29 particles with the logarithmic repulsion −ln r in a periodic 2D cell

29 identical classical particles lie in a periodic cell of area 29, which is a 1 : √2 rectangle. They and their images interact by v(r) = −ln r, in a uniform neutralizing background. Enclose e₀, the least value of the energy per particle e.

Bounds, including those on the frustration, are rounded outwards (lower ones down, upper ones up). Gaps come from the printed bounds.

The edges are 4.528, 6.404, and the wave exp(2πik·x) with indices (n₁ n₂) has k² = q/41.012, where q = 2n₁² + n₂². Take Ewald's split v = s + w with s = ½E₁(πr²), and let a hat denote the Fourier transform. Then e = b + ½ Σ s(r) + ½ Σ m ŵ(k). The first sum is over a particle's partners and images, averaged over particles, and the second over k ≠ 0, with m = |Σ exp(2πik·x)|²/841. The constant is b = [−ŝ(0) − w(0)]/2 = −0.680486. Both sums are nonnegative, so e₀ ≥ −0.6805.

A Bravais lattice fits if its reciprocal basis has integer indices with determinant ±29. The best found are:
basis | q | first three r (partners) | ½ Σ s | ½ Σ m ŵ | e, at most
(4 3) (3 −5) | 41, 43 | 1 (2), 1.024 (2), 1.269 (2) | 0.01052 | 0.01318 | −0.65678
(1 6) (5 1) | 38, 51 | 0.963 (2), 1.115 (2), 1.179 (2) | 0.01065 | 0.01338 | −0.65645
(3 4) (2 −7) | 34, 57 | 0.911 (2), 1.179 (2), 1.199 (2) | 0.01310 | 0.01686 | −0.65052
(2 −5) (5 2) | 33, 54 | 0.897 (2), 1.147 (2), 1.278 (2) | 0.0141 | 0.0183 | −0.6480
The best of 304 numerical descents is lower by 0.00104. A particle's nearest partners average 0.28 at 0.94–0.95, 0.14 at 0.97, 0.83 at 0.99–1.01, 2.14 at 1.03–1.07, 1.52 at 1.09–1.12 and 0.28 at 1.14, and its verified energy gives e₀ ≤ −0.65782.

Following Delsarte and Yudin, move a function g(x) = Σ g_k cos(2πk·x)/29 from the first sum to the second. Both stay nonnegative if g lies below s summed over images and g_k ≥ −ŵ(k), and the bound rises by [g₀ − g(0)]/2. Linear programs find g, and Taylor bounds on boxes prove the inequality. Gaps are relative to the 0.0227 between b and the upper bound. Unused waves have g_k = 0, so their ½ Σ m ŵ is dropped, which is listed for the best trial on the same scale. The relaxed (dual) optimum can give an unused wave an impossible m ≤ −0.002, and the first with k² < 5.5 is named.
q up to | waves | lower bound | gap | dropped | violated | seconds
12 | 30 | −0.6780 | 89% | 54% | m(0 4) = −0.22 | 0.08
27 | 64 | −0.6724 | 64% | 53% | m(2 5) = −0.43 | 0.1
44 | 100 | −0.6699 | 53% | 13% | m(5 3) = −0.0043 | 0.2
89 | 202 | −0.66040 | 11% | under 0.1% | m(4 8) = −0.072 | 0.4
137 | 310 | −0.66011 | 10% | under 0.1% | m(8 4) = −0.032 | 0.5
204 | 460 | −0.66009 | 10% | under 0.1% | m(10 3) = −0.056 | 0.8
So −0.66009 ≤ e₀ ≤ −0.65782.

Some waves of the best certificate, with m averaged over those related by symmetry (uncertified; 0 means zero within the solvers' tolerance):
indices | number | q | k | ŵ | ŵ + g_k | m, relaxed | m, trial
(0 1) | 2 | 1 | 0.156 | 6.05 | 6.04 | 0 | 5×10⁻⁸
(1 0) | 2 | 2 | 0.221 | 2.80 | 2.80 | 0 | 4×10⁻⁷
(1 1) | 4 | 3 | 0.270 | 1.73 | 1.72 | 0 | 3×10⁻⁶
(1 3) | 4 | 11 | 0.518 | 0.256 | 0.241 | 0 | 0.00062
(2 5) | 4 | 33 | 0.897 | 0.0158 | 0.00521 | 0 | 0.0017
(3 4) | 4 | 34 | 0.911 | 0.0142 | 0.00389 | 0 | 0.0030
(0 6) | 2 | 36 | 0.937 | 0.0115 | 0.00274 | 0 | 1×10⁻⁵
(4 2) | 4 | 36 | 0.937 | 0.0115 | 0.0019 | 0 | 0.033
(1 6) | 4 | 38 | 0.963 | 0.00935 | 0.0015 | 0 | 0.0019
(4 3) | 4 | 41 | 1.000 | 0.00689 | 0 | 0.087 | 0.046
(3 5) | 4 | 43 | 1.024 | 0.00563 | 0 | 0.13 | 0.21
(2 6) | 4 | 44 | 1.036 | 0.00510 | 0 | 0.28 | 0.49
(4 4) | 4 | 48 | 1.082 | 0.00344 | 0 | 0.33 | 0.022
(0 7) | 2 | 49 | 1.093 | 0.00312 | 0 | 0.20 | 4×10⁻⁵
(5 0) | 2 | 50 | 1.104 | 0.00283 | 0 | 0.16 | 0.25
(1 7) | 4 | 51 | 1.115 | 0.00257 | 0 | 0.16 | 0.0017
(5 1) | 4 | 51 | 1.115 | 0.00257 | 0 | 0.24 | 0.26
(3 6) | 4 | 54 | 1.147 | 0.00193 | 0 | 0.093 | 0.16
(5 2) | 4 | 54 | 1.147 | 0.00193 | 0 | 0.029 | 0.0042
(2 7) | 4 | 57 | 1.179 | 0.00145 | 0.00013 | 0 | 0.013
(4 5) | 4 | 57 | 1.179 | 0.00145 | 0.00046 | 0 | 0.0069
Over all waves, and from unrounded values, the trial's ½ Σ (ŵ + g_k) m is 54% of the gap, with 13% from (1 3), and its pairs' s − g is the rest.

The infinite triangular crystal has e = −0.660559. This cell provably frustrates it, by between 0.00046 and 0.0028 per particle.